Lower bounds from smaller clusters, for charges (+4, +3, −3, −3) of masses (3, 3, 1.5, 1) in a plane

Four point charges move in a continuous plane, with H = Σ pᵢ²/2mᵢ + Σᵢ<ⱼ qᵢqⱼ/rᵢⱼ and ħ = 1. Particles 1 to 4 have charges +4, +3, −3, −3 and masses 3, 3, 1.5, 1. E is the bottom of the spectrum, at zero total momentum. Labels such as 13 name groups of particles. Bound E by splitting H.

Bounds are rounded outwards (lower ones down, upper ones up), with each ν in the sums over pairs rounded down. Gaps, and percentages of them, come from the printed numbers.

If H is split into pieces, E is at least the sum of their ground energies. An attraction −g/r with kinetic energy νk²/2, where the momentum k is conjugate to the separation, has the ground energy −2g²/ν. An isolated pair has ν = 1/mᵢ + 1/mⱼ:
attracting pairs | g | ν | energy alone
13 | 12 | 1 | −288
14 | 12 | 4/3 | −216
23 | 9 | 1 | −162
24 | 9 | 4/3 | −121.5

Drop the repulsions (12, 34) and divide each particle's kinetic energy equally among its attractions. Rounded down, the pairs get ν₁₃ = ν₂₃ = 0.5; ν₁₄ = ν₂₄ = 2/3, so E ≥ −2[144/0.5 + 144/(2/3) + 81/0.5 + 81/(2/3)] = −1575.0. Better, particle 1 gives 0.76 to 13 and 0.24 to 14; 2 gives 0.74 to 23 and 0.26 to 24; 3 gives 0.62 to 13 and 0.38 to 23; 4 gives 0.59 to 14 and 0.41 to 24. Then ν₁₃ = 2/3; ν₁₄ = 0.67; ν₂₃ = 0.5; ν₂₄ = 0.4966, and E ≥ −2[144/(2/3) + 144/0.67 + 81/0.5 + 81/0.4966] ≥ −1512.1.

At zero total momentum p₁ can be eliminated, and any combination Σcₙpₙ with cⱼ − cᵢ = 1 (and c₁ = 0) is conjugate to the separation of i and j. A semidefinite program picks
k₁₃ = 0.48p₂ + p₃ + 0.29p₄, ν₁₃ = 0.818
k₁₄ = 0.35p₂ + 0.2p₃ + p₄, ν₁₄ = 0.977
k₂₃ = −0.57p₂ + 0.43p₃ − 0.17p₄, ν₂₃ = 0.677
k₂₄ = −0.42p₂ − 0.12p₃ + 0.58p₄, ν₂₄ = 0.776
To three decimals, Σνk² is 0.665p₂² + 0.993p₃² + 1.326p₄² + 0.668p₂·p₃ + 0.665p₂·p₄ + 0.658p₃·p₄, and twice the kinetic energy is 0.667p₂² + p₃² + 1.333p₄² + 0.667p₂·p₃ + 0.667p₂·p₄ + 0.667p₃·p₄. Unrounded, the latter minus the former is positive semidefinite. So E ≥ −2[144/0.818 + 144/0.977 + 81/0.677 + 81/0.776] ≥ −1095.0.

A triple can also keep part of a repulsion. Each takes a positive part of the kinetic form, which fixes its three ν (rounded here, with their shares of the isolated values; the rest of each is spent in triples that lack that pair). Its energy is at least inf (hφ)/φ for its Hamiltonian h and any φ > 0 (Barta). Here log φ is a polynomial of 255 terms in compactified distances, and Bernstein expansions verify the infimum. With optimized shares:
134: potential −5.64/r₁₃ − 7.2/r₁₄ + 7.47/r₃₄, with ν₁₃ = 0.4310 (43%), ν₁₄ = 0.6568 (49%), ν₃₄ = 0.2669 (16%). Its pair 14 alone would have −157.9, and the triple is above −164.18.
234: potential −1.17/r₂₃ − 2.07/r₂₄ + 1.53/r₃₄, with ν₂₃ = 0.1225 (12%), ν₂₄ = 0.2462 (18%), ν₃₄ = 0.0502 (3.0%). Its pair 24 alone would have −34.81, and the triple is above −38.94, by a smaller φ of 71 terms.
123: potential −6.36/r₁₃ − 7.83/r₂₃ + 7.44/r₁₂, with ν₁₃ = 0.5530 (55%), ν₂₃ = 0.7894 (79%), ν₁₂ = 0.1375 (21%). Its pair 23 alone would have −155.3, and the triple is above −182.80, by a smaller φ of 107 terms.
124: potential −4.8/r₁₄ − 6.93/r₂₄ + 4.56/r₁₂, with ν₁₄ = 0.6214 (47%), ν₂₄ = 0.9177 (69%), ν₁₂ = 0.0958 (14%). Its pair 24 alone would have −104.7, and the triple is above −139.31, by a smaller φ of 71 terms.
So E ≥ −164.18 − 38.94 − 182.80 − 139.31 ≥ −525.3.

From above, 200 correlated Gaussians give E ≤ −441.0, in ball arithmetic. Relative to that energy:
pieces | E ≥ | gap | seconds
pairs, equal shares | −1575.0 | 257% | –
pairs, tuned shares | −1512.1 | 243% | –
pairs, mixed momenta | −1095.0 | 148% | 0.04
triples | −525.3 | 19% | 390
Thus −525.3 ≤ E ≤ −441.0, from the row for triples. Triples close 87% of the gap that pairs leave.

The rest is uncertified. The triples' own trial energies add up to −502.7, so up to about 27% of their gap comes from bounding them, and the rest from the splitting. With the repulsions dropped, the best triples would give about −1040. In the Gaussian state the repulsion is 179 (12) and 149 (34), or 50% of the pairs' gap of 654.0. Each triple's mean in that state exceeds its bound. The last column is the loss, relative to |E|, of the best splitting without that triple and its copies.
triple | mean | excess, over all copies | loss without it
134 | −137.14 | 27.04 | 18%
234 | −24.78 | 14.16 | 0.57%
123 | −164.54 | 18.26 | 24%
124 | −114.64 | 24.67 | 13%

The relaxations' optimal ⟨1/r⟩, beside the Gaussian state's:
pairs | coupling | pairs' optimum | triples' optimum | Gaussians
12 | +12 | dropped | 15 | 14.9
13 | −12 | 58.7 | 37 | 39.5
14 | −12 | 49.1 | 29 | 25.9
23 | −9 | 53.2 | 29 | 23.6
24 | −9 | 46.4 | 27 | 23.5
34 | +9 | dropped | 12 | 16.5